Quantum bond vibrations in a C₂₂H₁₆ skeleton with four six-membered rings

In a Su–Schrieffer–Heeger model without Coulomb terms, 22 π electrons in all, each of spin ½, move on 22 carbon atoms, bonded along 1–2–3–4–5–6–7–8–9–10–11–12–13–14–9, 1–22–21–4, 5–10, 8–15–16–17–18–19–20–15. The one-electron matrix h has −t on each of the 25 bonds, and each t is the coordinate of its own untruncated oscillator, with the potential (t − 1)²/κ and the quantum ω. In units of an unstrained bond's hopping, κ = 0.4 and ω = 0.2. Enclose the ground energy E, counted from the free oscillators' zero-point energy.

Bounds are rounded outwards (lower ones down, upper ones up), and both terms of a bond's energy are rounded so as to lower it. The tables' gaps come from the printed numbers.

At t = 1, det(x + h) = (x − 1)⁵(x + 1)⁵(x − 2)(x + 2)(x⁵ − 8x³ + 2x² + 14x − 6)(x⁵ − 8x³ − 2x² + 14x + 6). The occupied Hückel levels are −2.475, −2.162, −2.000, −1.648, −1.511, −1.000, −1.000, −1.000, −1.000, −1.000, −0.450, which give −30.492. A Lewis structure that doubles 1–22, 2–3, 4–21, 5–6, 7–8, 9–14, 10–11, 12–13, 15–20, 16–17, 18–19, at t = 1.4, gives E ≤ −11·2.4 = −26.4.

At any geometry the electrons' energy is at least −tr|X|, with X = h − μ, and tr|X| ≤ tr(A + XA⁻¹X)/2 for every matrix A > 0. That is quadratic in the t's, so H lies above a set of softened harmonic oscillators. For μ = 0 and a diagonal A, each atom adds −A/2. A bond gains −ct², with c the mean of 1/A on its two atoms, and its ground energy is −c/(1 − κc) + (ω/2)(√(1 − κc) − 1).
A = 1.9, as in McClelland's bound, gives E ≥ −22·0.95 − 25(0.6667 + 0.0112) = −37.8475. Better, take A = 1.8 on the 16 atoms with two bonds and 2.2 on the six atoms with three bonds:
twelve bonds of type 2–2: c = 5/9, 1 − κc = 7/9, energy −0.7143 − 0.0119
eight bonds of type 2–3: c = 50/99, 1 − κc = 79/99, energy −0.633 − 0.0107
five bonds of type 3–3: c = 5/11, 1 − κc = 9/11, energy −0.5556 − 0.0096
So E ≥ −(16·1.8 + 6·2.2)/2 − 12·0.7262 − 8·0.6437 − 5·0.5652 = −37.69.

From above, relaxing the bonds to t = 1 + κp, with p the bond order, moves the levels to −3.03, −2.68, −2.51, −2.08, −1.86, −1.27, −1.27, −1.26, −1.25, −1.23, −0.60, at an elastic cost of 3.806. From the unrounded levels, that determinant gives E ≤ −34.290, and mixing in states with one phonon and one electron–hole pair gives E ≤ −34.385 (50 ms). The unrounded levels' HOMO–LUMO gap goes from 0.901 to 1.203. The tables give upper minus lower bound relative to the upper bound's gain over Hückel, here 3.893. The choice A = |X|, with μ at the Fermi level, makes the inequality exact at one geometry. At the relaxed one its diagonal is 1.66, 1.70, 1.63, 1.96, 1.88, 1.63, 1.63, 1.88, 1.95, 1.95, 1.63, 1.68, 1.68, 1.63, 1.96, 1.63, 1.70, 1.66, 1.70, 1.63, 1.63, 1.70. The first two rows are worked above, and each later bound is a separate certificate with a full matrix A.
A | E ≥ | gap
a number | −37.8475 | 89%
by number of bonds | −37.69 | 85%
|X| with every t ≈ 1.24 | −34.701 | 8.1%
|X| at the relaxed geometry | −34.673 | 7.4%
optimized (8 ms) | −34.668 | 7.3%

At the relaxed geometry the comparison potential touches the true one and is convex, so for classical nuclei that geometry is the global minimum (to 10⁻⁶ in energy). The optimized A leaves frequencies of 0.79 to 0.90 times ω. Against the determinant it loses 0.378, 1.2% of that in the potential's minimum and 98.8% in zero-point energy, while the phonon admixture gains 0.095. Uncertified:
bonds | Hückel p | relaxed t | mean t in the lower bound
1–2, 1–22, 17–18, 18–19 | 0.66 | 1.26 | 1.26
2–3, 16–17, 19–20, 21–22 | 0.68 | 1.27 | 1.27
3–4, 4–21, 15–16, 15–20 | 0.61 | 1.25 | 1.24
4–5, 8–15 | 0.39 | 1.15 | 1.15
5–6, 7–8 | 0.66 | 1.27 | 1.26
5–10, 8–9 | 0.51 | 1.20 | 1.20
6–7 | 0.64 | 1.25 | 1.25
9–10 | 0.53 | 1.22 | 1.21
9–14, 10–11 | 0.57 | 1.22 | 1.22
11–12, 13–14 | 0.72 | 1.29 | 1.29
12–13 | 0.61 | 1.24 | 1.24

one change | range of relaxed t | E ≥, relaxed A | E ≥, optimized A | E ≤ | gap
ω = 0.03 | as above | −34.349 | −34.348 | −34.306 | 1.1%
ω = 0.3 | as above | −34.863 | −34.853 | −34.426 | 11%
ω = 0.5 | as above | −35.244 | −35.216 | −34.499 | 18%
ω = 1 | as above | −36.197 | −36.095 | −34.644 | 35%
κ = 0.1 | 1.04 to 1.07 | −31.547 | −31.547 | −31.468 | 8.1%
κ = 0.2 | 1.08 to 1.14 | −32.595 | −32.593 | −32.442 | 7.7%
κ = 0.3 | 1.11 to 1.22 | −33.636 | −33.633 | −33.414 | 7.5%
κ = 1.2 | 1.37 to 1.92 | −42.836 | −42.818 | −42.131 | 5.9%
κ = 1.5 | 1.44 to 2.17 | −45.865 | −45.842 | −45.035 | 5.5%